Valence bonds for a Heisenberg magnet on a triangle with three tails

Site i has spin sᵢ and spin vector Sᵢ (ħ = 1). Enclose the lowest level E₀ of total spin 0, for
  (a) H = 4S₁·S₂ + 4S₁·S₃ + 5S₁·S₄ + 4S₂·S₃ + 5S₂·S₅ + 5S₃·S₆, with all spins 1/2
  (b) H = 3S₁·S₂ + 3S₁·S₃ + 2S₁·S₄ + 3S₂·S₃ + 2S₂·S₅ + 2S₃·S₆, with all spins 1/2
  (c) H = S₁·S₂ + 2S₁·S₃ + 2S₁·S₄ + S₂·S₃ + 2S₂·S₅ + 2S₃·S₆, with all spins 1/2

(a) Let (i j) be the singlet ↑ᵢ↓ⱼ − ↓ᵢ↑ⱼ. A basis is a = (1 2)(3 4)(5 6), b = (1 6)(2 3)(4 5), c = (1 2)(3 6)(4 5), d = (1 4)(2 3)(5 6), e = (1 6)(2 5)(3 4). The operator Tᵢⱼ = ½ − 2Sᵢ·Sⱼ is 1 minus the swap, and crossed bonds reduce by (1 3)(2 4) = (1 2)(3 4) + (1 4)(2 3). It turns a, b, c, d, e into
  T₁₂: 2a, −c, 2c, −a, −a
  T₁₃: a + d, b + c, b + c, a + d, −a − b − c − d
  T₁₄: −d, −d, a + b + c + d + e, 2d, a + b + c + d + e
  T₂₃: −d, 2b, −b, 2d, −b
  T₂₅: −e, −e, a + b + c + d + e, a + b + c + d + e, 2e
  T₃₆: −c, −c, 2c, a + b + c + d + e, a + b + c + d + e
Here H = 27/4 + K/2 with K = −4T₁₂ − 4T₁₃ − 5T₁₄ − 4T₂₃ − 5T₂₅ − 5T₃₆, and
  Ka = −12a + 5c + 5d + 5e
  Kb = −12b + 5c + 5d + 5e
  Kc = −10a − 10b − 32c − 10d − 10e
  Kd = −10a − 10b − 10c − 32d − 10e
  Ke = −2a − 2b − 6c − 6d − 20e

The characteristic polynomial is x⁵ + 108x⁴ + 4464x³ + 88672x² + 848496x + 3136320 = (x + 12)(x + 22)²(x² + 52x + 540). The lowest root is −26 − 2√34 ≈ −37.6619. Hence E₀ = −25/4 − √34 ≈ −12.0810. The best single pairing, (1 4)(2 5)(3 6), has −45/4, so resonance supplies about 6.9% of E₀.

(b) Here H = 15/4 + K/2 with K = −3T₁₂ − 3T₁₃ − 2T₁₄ − 3T₂₃ − 2T₂₅ − 2T₃₆, and
  Ka = −9a + 2c + 2d + 2e
  Kb = −9b + 2c + 2d + 2e
  Kc = −4a − 4b − 17c − 4d − 4e
  Kd = −4a − 4b − 4c − 17d − 4e
  Ke = 2a + 2b − c − d − 8e

The characteristic polynomial is x⁵ + 60x⁴ + 1398x³ + 15796x² + 86385x + 182520 = (x + 9)(x + 13)²(x² + 25x + 120). The lowest root is −25/2 − √145/2 ≈ −18.5208. Hence E₀ = −5/2 − √145/4 ≈ −5.5104. The best single pairing, (1 4)(2 5)(3 6), has −9/2, so resonance supplies about 18% of E₀.

(c) Here H = 5/2 + K/2 with K = −T₁₂ − 2T₁₃ − 2T₁₄ − T₂₃ − 2T₂₅ − 2T₃₆, and
  Ka = −4a + 2c + d + 2e
  Kb = −4b + c + 2d + 2e
  Kc = −4a − 5b − 12c − 4d − 4e
  Kd = −5a − 4b − 4c − 12d − 4e
  Ke = −a − b − 2c − 2d − 8e

The characteristic polynomial is x⁵ + 40x⁴ + 606x³ + 4368x² + 14993x + 19592 = (x + 8)(x² + 12x + 31)(x² + 20x + 79). The factor x² + 20x + 79 first vanishes at −10 − √21 ≈ −14.58 and x² + 12x + 31 first vanishes at −6 − √5 ≈ −8.24. The lowest root is −10 − √21 ≈ −14.5826. Hence E₀ = −5/2 − √21/2 ≈ −4.7913. The best single pairing, (1 4)(2 5)(3 6), has −9/2, so resonance supplies about 6.1% of E₀.